A copper complex with 17 nuclei, in a field

An electron spin 1/2 has H = 90 Sᶻ + Σ A S·I (model values, MHz) with 1 × ⁶³Cu (I = 3/2, A = 12), 8 × ¹H (I = 1/2, A = 8) and 8 × ¹⁴N (I = 1, A = 5). Bound the lowest energy E at M = Sᶻ + Σ Iᶻ = −8, 0 and 4.

Bounds are rounded outwards (lower ones down, upper ones up), and the pieces' minima and the coefficients in Hψ/ψ are rounded down. Gains and percentages come from the printed bounds.

A star of bonds has no sign problem, so by Perron–Frobenius each group's total spin K is maximal in the lowest state, K = (3/2, 4, 8). Give each a piece A S·K + βSᶻ − μm, with m = Sᶻ + Kᶻ. These sum to H − μM if Σβ = 90 + 2μ, and then E ≥ μM + the sum of their minima. Their lower Breit–Rabi levels are −A/4 − μm − ½√(A²(K+½)² + 2Aβm + β²), or AK/2 ± β/2 − μm in the stretched states m = ±(K+½). With μ = 0, β = (43, 32, 15) gives E ≥ −32.399 − 34.063 − 29.341 = −95.803 at every M.

Barta's bound is E ≥ min Hψ/ψ for any ψ > 0, with the off-diagonal elements made negative. View a group as 2K qubits with n up, and take ψ = Π zⁿ. To the diagonal energy, flip-flops add −Σ|A|z(2K − n)/2 with the electron up, and −Σ|A|n/(2z) with it down.

M = −8. The basis state Sᶻ = −1/2, Kᶻ = (3/2, −1, −8) gives E ≤ −(90 + 12×3/2 − 8×1 − 5×8)/2 = −30. With μ = −3.3 the minima are:
  A = 12, β = 13.4, at m = 0: −3 − ½√(24² + 13.4²) ≥ −16.744
  A = 8, β = 28, at m = −5/2: −2 − 8.25 − ½√(36² − 1120 + 28²) ≥ −25.742
  A = 5, β = 42, at m = −13/2: −1.25 − 21.45 − ½√(42.5² − 2730 + 42²) ≥ −37.194
So E ≥ −16.744 − 25.742 − 37.194 + 26.4 = −53.28. With z = (1.6, 0.86, 0.41), Hψ/ψ is at least:
  electron up, Σn = 5: −72.72 + 15.6n₁ + 7.44n₂ + 3.525n₃, least at (0, 0, 5): −55.095
  electron down, Σn = 6: 0 − 9.75n₁ − 8.652n₂ − 8.598n₃, least at (3, 3, 0): −55.206
So E ≥ −55.206 by Barta. Diagonalizing 40 states certifies [−46.4153, −46.4152], with ⟨Kᶻ⟩ ≈ (−0.08, −1.64, −6.04).

M = 0. The basis state Sᶻ = −1/2, Kᶻ = (3/2, 4, −5) gives E ≤ −(90 + 12×3/2 + 8×4 − 5×5)/2 = −57.5. With μ = −2.2 the minima are:
  A = 12, β = 10.6, at m = 1: −3 + 2.2 − ½√(24² + 254.4 + 10.6²) ≥ −16.153
  A = 8, β = 27, at m = 1/2: −2 + 1.1 − ½√(36² + 216 + 27²) ≥ −24.570
  A = 5, β = 48, at m = −5/2: −1.25 − 5.5 − ½√(42.5² − 1200 + 48²) ≥ −33.724
So E ≥ −16.153 − 24.570 − 33.724 = −74.447. With z = (2.05, 2.05, 2.05), Hψ/ψ is at least:
  electron up, Σn = 13: −184.5 + 18.3n₁ + 12.2n₂ + 7.625n₃, least at (0, 0, 13): −85.375
  electron down, Σn = 14: 0 − 8.927n₁ − 5.952n₂ − 3.72n₃, least at (3, 8, 3): −85.557
So E ≥ −85.557 by Barta. Diagonalizing 72 states certifies [−68.3649, −68.3648], with ⟨Kᶻ⟩ ≈ (0.81, 1.28, −1.72).

M = 4. The basis state Sᶻ = −1/2, Kᶻ = (3/2, 4, −1) gives E ≤ −(90 + 12×3/2 + 8×4 − 5×1)/2 = −67.5. With μ = −1.9 the minima are:
  A = 12, β = 12, at m = 1: −3 + 1.9 − ½√(24² + 288 + 12²) ≥ −16.975
  A = 8, β = 24.2, at m = 3/2: −2 + 2.85 − ½√(36² + 580.8 + 24.2²) ≥ −23.962
  A = 5, β = 50, at m = 1/2: −1.25 + 0.95 − ½√(42.5² + 250 + 50²) ≥ −34.050
So E ≥ −16.975 − 23.962 − 34.050 − 7.6 = −82.587. With z = (2.55, 3.08, 5.52), Hψ/ψ is at least:
  electron up, Σn = 17: −365.26 + 21.3n₁ + 16.32n₂ + 16.3n₃, least at (0, 1, 16): −88.14
  electron down, Σn = 18: 0 − 8.353n₁ − 5.299n₂ − 2.953n₃, least at (3, 8, 7): −88.122
So E ≥ −88.14 by Barta. Diagonalizing 68 states certifies [−76.5875, −76.5874], with ⟨Kᶻ⟩ ≈ (1.07, 2.32, 1.02).

Each bound's distance from the upper end of E's enclosure, relative to that end's gain below the basis state. The last two bounds optimize a log ψ that is quadratic in the n's:
M | gain | pieces | Barta | quadratic, lower | quadratic, upper
−8 | 16.4152 | 42% | 54% | −46.56 (0.88%) | −46.4145 (<0.01%)
0 | 10.8648 | 56% | 158% | −68.91 (5.0%) | −68.3609 (0.036%)
4 | 9.0874 | 66% | 127% | −77.36 (8.5%) | −76.5819 (0.061%)